The magnetization curve of a spin-½ Heisenberg strip with four sites, one pentagon and one pendant spin per cell

Each cell n ∈ ℤ has spins aₙ, bₙ, cₙ and dₙ of length ½ (ħ = 1), and

H = H₀ − h Sᶻ_total, with H₀ = Σₙ [aₙ·bₙ + aₙ·cₙ + cₙ·aₙ₊₁ + bₙ·bₙ₊₁ + cₙ·dₙ].

Bound M, the ground state's Sᶻ per cell, for h ≥ 0.

Bounds on energies, M and h are rounded outwards (lower ones down, upper ones up). Widths come from the printed bounds.

Let e(h) be the ground-state energy per cell. At h = 2, the translates of

K = 0.25 a₁·b₁ + 0.75 a₂·b₂ + 0.5 a₁·c₁ + 0.5 a₂·c₂ + c₁·a₂ + b₁·b₂ + c₁·d₁ − 0.5 aᶻ₁ − 1.5 aᶻ₂ − bᶻ₁ − bᶻ₂ − 1.75 cᶻ₁ − 0.25 cᶻ₂ − 2 dᶻ₁

add up to H. The lowest sectors of K begin at −3.185 for total Sᶻ = ½ (35 states), −3.269 for 3/2 (21), −3.237 for 5/2 (7) and −2.75 for 7/2 (1). So e(2) ≥ −3.269.

Below, L ≤ e comes in the same way from clusters of up to ten spins, with the best added operator that cancels between translates. These are separate certificates, which are not printed, and L(2) = −3.139 improves on the bound from K. A matrix-product state with ⟨H₀⟩ ≤ ε and magnetization m (both rounded safely) gives e ≤ U = ε − hm, rounded up. Reversing all spins shows that M ≥ 0 for h > 0. A ground state at h is a trial state at h′, so (h′ − h)M ≤ U(h) − L(h′), and the best h′ on each side gives the last column. A cluster certificate proves M = 2 for h > 2.708.

h | ε | m | U | L | proved M
0 | −1.765 | 0 | −1.765 | −1.823 | within ±0.51
0.25 | −1.7415 | 0.4112 | −1.8443 | −1.901 | 0.08 to 0.59
0.5 | −1.7166 | 0.4808 | −1.957 | −2.017 | 0.26 to 0.65
0.75 | −1.6915 | 0.5212 | −2.0824 | −2.146 | 0.36 to 0.73
1 | −1.6555 | 0.5622 | −2.2177 | −2.286 | 0.42 to 0.87
1.25 | −1.6036 | 0.6082 | −2.3638 | −2.444 | 0.46 to 1.04
1.5 | −1.199 | 0.9003 | −2.5494 | −2.648 | 0.53 to 1.18
1.75 | −1.0443 | 1 | −2.7943 | −2.884 | 0.70 to 1.31
2 | −0.636 | 1.218 | −3.072 | −3.139 | 0.84 to 1.51
2.25 | −0.1903 | 1.4284 | −3.4042 | −3.449 | 1.06 to 1.68
2.5 | 0.3576 | 1.6569 | −3.7846 | −3.823 | 1.34 to 1.87
2.75 | 1.25 | 2 | −4.25 | −4.25 | 2

The trial magnetization rises at every step of this grid until it saturates.

At h = 1.25, the rows 0.5 and 2 give (−2.017 + 2.3638)/0.75 ≤ M ≤ (−2.3638 + 3.139)/0.75. That interval depends on the cluster (a run of sites in the order a₁, b₁, c₁, d₁, a₂, …) as follows. The row a₁…c₂ beats the −3.269 of K on the same cluster, because K has only simple weights and no other added operator.

best of up to three clusters of each length, by the sum of both L | L(0.5) | L(2) | M(1.25) | width, as a part of saturation | time
a₁…b₂ | −2.332 | −3.314 | 0.04 to 1.27 | 62% | 0.1 s
a₁…c₂ | −2.267 | −3.235 | 0.12 to 1.17 | 53% | 0.2 s
b₁…a₃ | −2.261 | −3.23 | 0.13 to 1.16 | 52% | 0.5 s
b₁…b₃ | −2.037 | −3.164 | 0.43 to 1.07 | 32% | 2 s
first table (up to 10 spins) | −2.017 | −3.139 | 0.46 to 1.04 | 29% | 8 s

The rounded table can't prove an exactly flat plateau, but it limits how wide one can be. A state of magnetization M has ⟨H₀⟩ ≥ L + hM for every row of the first table. To be a ground state it must lie at or below every trial energy, which is possible only between the fields listed here for chosen values of M.

M | ⟨H₀⟩ ≥ | lowest h | highest h
0 | −1.823 | 0 | (−1.7415 + 1.823)/0.4112 ≤ 0.20
1 | −1.134 | (−1.134 + 1.6036)/(1 − 0.6082) ≥ 1.19 | (−0.1903 + 1.134)/(1.4284 − 1) ≤ 2.21